Power iteration with two-sided bounds for the spin-1 XXZ model on a star with six arms

The bonds ⟨ij⟩ are 1–2, 1–3, 1–4, 1–5, 1–6, 1–7. H = Σ J [SᵢˣSⱼˣ + SᵢʸSⱼʸ + Δ SᵢᶻSⱼᶻ], in the sector whose total Sᶻ is N below its maximum. Enclose the lowest eigenvalue E₀ for
  (a) N = 7; J = 2; Δ = 1
  (b) N = 7; J = 2; Δ = −1/2
  (c) N = 7; J = 2; Δ = 1/2

Bounds are rounded outwards (lower ones down, upper ones up). Percentages come from the rounded numbers as printed.

(a) Turn site 1 by π about z, which reverses the sign of the transverse terms (Marshall). Label each site by its number m of steps down from Sᶻ = 1, and write each coefficient as ψ times the root of the product of the binomial coefficients C(2, m). No off-diagonal element is positive, so by Perron–Frobenius some ground state is nonnegative and has every symmetry. Up to the site permutations (2 3 4 5 6 7) and (2 3), and flipping all spins, the amplitudes (with their weights) are ψ₁ on 2221000 (240), ψ₂ on 2211100 (960), ψ₃ on 2111110 (384), ψ₄ on 1222000 (40), ψ₅ on 1221100 (720), ψ₆ on 1211110 (960), ψ₇ on 1111111 (128). The weight w counts the configurations that share an amplitude, times that product. H is symmetric for the squared norm Σ wψ², and ⟨H⟩ = Σ wψ(Hψ)/Σ wψ². On the amplitudes, H acts as
  (Hψ)₁ = −2ψ₁ − 2ψ₄ − 12ψ₅
  (Hψ)₂ = −2ψ₂ − 6ψ₅ − 8ψ₆
  (Hψ)₃ = −2ψ₃ − 10ψ₆ − 4ψ₇
  (Hψ)₄ = −12ψ₁
  (Hψ)₅ = −4ψ₁ − 8ψ₂
  (Hψ)₆ = −8ψ₂ − 4ψ₃
  (Hψ)₇ = −12ψ₃

For any positive ψ, E₀ lies between the least and the greatest ratio Hψ/ψ (Collatz–Wielandt), taken entry by entry. A well-chosen constant minus H amplifies the ground state. Apply 11 − H repeatedly, removing common factors. Each row gives valid bounds, rounded outwards, with the first entry that sets each, and the best are kept:
ψ | Hψ | least ratio | greatest ratio
(1, 1, 1, 1, 1, 1, 1) | (−16, −16, −16, −12, −12, −12, −12) | −16.0000 (ψ₁) | −12.0000 (ψ₄)
(27, 27, 27, 23, 23, 23, 23) | (−376, −376, −376, −324, −324, −324, −324) | −14.0870 (ψ₄) | −13.9259 (ψ₁)
(673, 673, 673, 577, 577, 577, 577) | (−9424, −9424, −9424, −8076, −8076, −8076, −8076) | −14.0030 (ψ₁) | −13.9965 (ψ₄)
The last ψ has ⟨H⟩ = −18657692064/1332692328 ≤ −13.9999.

Hence −14.0030 ≤ E₀ ≤ −13.9999, a gap of 0.026% of the trial energy's depth below the best unsymmetrized configuration (at −2). Numerically (uncertified) E₀ ≈ −14.00000, so the lower bound has 97% of the slack.

(b) Now
  (Hψ)₁ = ψ₁ − 2ψ₄ − 12ψ₅
  (Hψ)₂ = ψ₂ − 6ψ₅ − 8ψ₆
  (Hψ)₃ = ψ₃ − 10ψ₆ − 4ψ₇
  (Hψ)₄ = −12ψ₁
  (Hψ)₅ = −4ψ₁ − 8ψ₂
  (Hψ)₆ = −8ψ₂ − 4ψ₃
  (Hψ)₇ = −12ψ₃

Apply 12 − H repeatedly:
ψ | Hψ | least ratio | greatest ratio
(1, 1, 1, 1, 1, 1, 1) | (−13, −13, −13, −12, −12, −12, −12) | −13.0000 (ψ₁) | −12.0000 (ψ₄)
(25, 25, 25, 24, 24, 24, 24) | (−311, −311, −311, −300, −300, −300, −300) | −12.5000 (ψ₄) | −12.4400 (ψ₁)
(611, 611, 611, 588, 588, 588, 588) | (−7621, −7621, −7621, −7332, −7332, −7332, −7332) | −12.4730 (ψ₁) | −12.4693 (ψ₄)
The last ψ has ⟨H⟩ = −15342913872/1230275376 ≤ −12.4711.

Hence −12.4730 ≤ E₀ ≤ −12.4711, a gap of 0.015% of the trial energy's depth below the best unsymmetrized configuration (at 0). Numerically E₀ ≈ −12.47112, so the lower bound has 99% of the slack.

(c) Now
  (Hψ)₁ = −ψ₁ − 2ψ₄ − 12ψ₅
  (Hψ)₂ = −ψ₂ − 6ψ₅ − 8ψ₆
  (Hψ)₃ = −ψ₃ − 10ψ₆ − 4ψ₇
  (Hψ)₄ = −12ψ₁
  (Hψ)₅ = −4ψ₁ − 8ψ₂
  (Hψ)₆ = −8ψ₂ − 4ψ₃
  (Hψ)₇ = −12ψ₃

Apply 11 − H repeatedly:
ψ | Hψ | least ratio | greatest ratio
(1, 1, 1, 1, 1, 1, 1) | (−15, −15, −15, −12, −12, −12, −12) | −15.0000 (ψ₁) | −12.0000 (ψ₄)
(26, 26, 26, 23, 23, 23, 23) | (−348, −348, −348, −312, −312, −312, −312) | −13.5653 (ψ₄) | −13.3846 (ψ₁)
(634, 634, 634, 565, 565, 565, 565) | (−8544, −8544, −8544, −7608, −7608, −7608, −7608) | −13.4764 (ψ₁) | −13.4654 (ψ₄)
The last ψ has ⟨H⟩ = −16524028224/1226626104 ≤ −13.4711.

Hence −13.4764 ≤ E₀ ≤ −13.4711, a gap of 0.042% of the trial energy's depth below the best unsymmetrized configuration (at −1). Numerically E₀ ≈ −13.47112, so the lower bound has over 99% of the slack.